Testing the correlations of four spins 1

Let Cᵢⱼ = ⟨Sᵢ·Sⱼ⟩, with ħ = 1. Does any state have these values?
  (a) C₁₂ = 0, C₁₃ = −1.1, C₁₄ = −0.9, C₂₃ = −0.8, C₂₄ = −1.3, C₃₄ = 0
  (b) C₁₂ = −1.3, C₁₃ = −1.2, C₁₄ = 0.1, C₂₃ = 0.4, C₂₄ = −0.8, C₃₄ = −1.3
  (c) C₁₂ = −1, C₁₃ = −1.4, C₁₄ = −0.9, C₂₃ = −0.7, C₂₄ = −0.8, C₃₄ = −0.4
  (d) C₁₂ = −0.1, C₁₃ = −1.1, C₁₄ = −0.7, C₂₃ = −0.7, C₂₄ = −1.1, C₃₄ = −0.1

(a) Each lies in a pair's range, [−2, 1]. The total spin S of a group fixes Σ Sᵢ·Sⱼ over its pairs at [S(S+1) − Σ s(s+1)]/2, and two groups with largest spins a ≥ b have a scalar product of at least −b(a + 1). So sums of C have floors, which the tables test on each group of sites.

For three sites, the sum over all pairs is at least (0 − 3·2)/2, at S = 0. The sum from each site in turn to the rest, such as C₁₂ + C₁₃, is at least (−1)·3.
sites | all pairs ≥ −3 | each site with the rest ≥ −3
1 2 3 | −1.9 | −1.1, −0.8, −1.9
1 2 4 | −2.2 | −0.9, −1.3, −2.2
1 3 4 | −2 | −2, −1.1, −0.9
2 3 4 | −2.1 | −2.1, −0.8, −1.3

For four sites, the sum over all pairs is at least (0 − 4·2)/2, at S = 0. The sum from each site in turn to the rest, such as C₁₂ + C₁₃ + C₁₄, is at least (−1)·4. The three ways of splitting them into two pairs give sums such as C₁₃ + C₁₄ + C₂₃ + C₂₄, of at least (−2)·3.
sites | all pairs ≥ −4 | each site with the rest ≥ −4 | two against two ≥ −6
1 2 3 4 | −4.1 | −2, −2.1, −1.9, −2.2 | −4.1, −1.7, −2.4

So no state has them: C₁₂ + C₁₃ + C₁₄ + C₂₃ + C₂₄ + C₃₄ = −1.1 − 0.9 − 0.8 − 1.3 = −4.1 is 2.5% beyond its floor.

(b) Each lies in a pair's range, [−2, 1].

sites | all pairs ≥ −3 | each site with the rest ≥ −3
1 2 3 | −2.1 | −2.5, −0.9, −0.8
1 2 4 | −2 | −1.2, −2.1, −0.7
1 3 4 | −2.4 | −1.1, −2.5, −1.2
2 3 4 | −1.7 | −0.4, −0.9, −2.1

sites | all pairs ≥ −4 | each site with the rest ≥ −4 | two against two ≥ −6
1 2 3 4 | −4.1 | −2.4, −1.7, −2.1, −2 | −1.5, −2.1, −4.6

So no state has them: C₁₂ + C₁₃ + C₁₄ + C₂₃ + C₂₄ + C₃₄ = −1.3 − 1.2 + 0.1 + 0.4 − 0.8 − 1.3 = −4.1 is 2.5% beyond its floor.

(c) Each lies in a pair's range, [−2, 1].

sites | all pairs ≥ −3 | each site with the rest ≥ −3
1 2 3 | −3.1 | −2.4, −1.7, −2.1
1 2 4 | −2.7 | −1.9, −1.8, −1.7
1 3 4 | −2.7 | −2.3, −1.8, −1.3
2 3 4 | −1.9 | −1.5, −1.1, −1.2

So no state has them: C₁₂ + C₁₃ + C₂₃ = −1 − 1.4 − 0.7 = −3.1 is 3.3% beyond its floor.

(d) Each lies in a pair's range, [−2, 1].

sites | all pairs ≥ −3 | each site with the rest ≥ −3
1 2 3 | −1.9 | −1.2, −0.8, −1.8
1 2 4 | −1.9 | −0.8, −1.2, −1.8
1 3 4 | −1.9 | −1.8, −1.2, −0.8
2 3 4 | −1.9 | −1.8, −0.8, −1.2

For four sites, the sum over all pairs is at least (0 − 4·2)/2, at S = 0. The sum from each site in turn to the rest, such as C₁₂ + C₁₃ + C₁₄, is at least (−1)·4. The three ways of splitting them into two pairs give sums such as C₁₃ + C₁₄ + C₂₃ + C₂₄, of at least (−2)·3.
sites | all pairs ≥ −4 | each site with the rest ≥ −4 | two against two ≥ −6
1 2 3 4 | −3.8 | −1.9, −1.9, −1.9, −1.9 | −3.6, −1.6, −2.4

All pass, which alone proves nothing. They belong to the mixture of 60% (1,3)(2,4), 30% (1,4)(2,3) and 10% ↓₁↑₂↓₃↑₄, where (i,j) is a singlet and an arrow a fully polarized spin.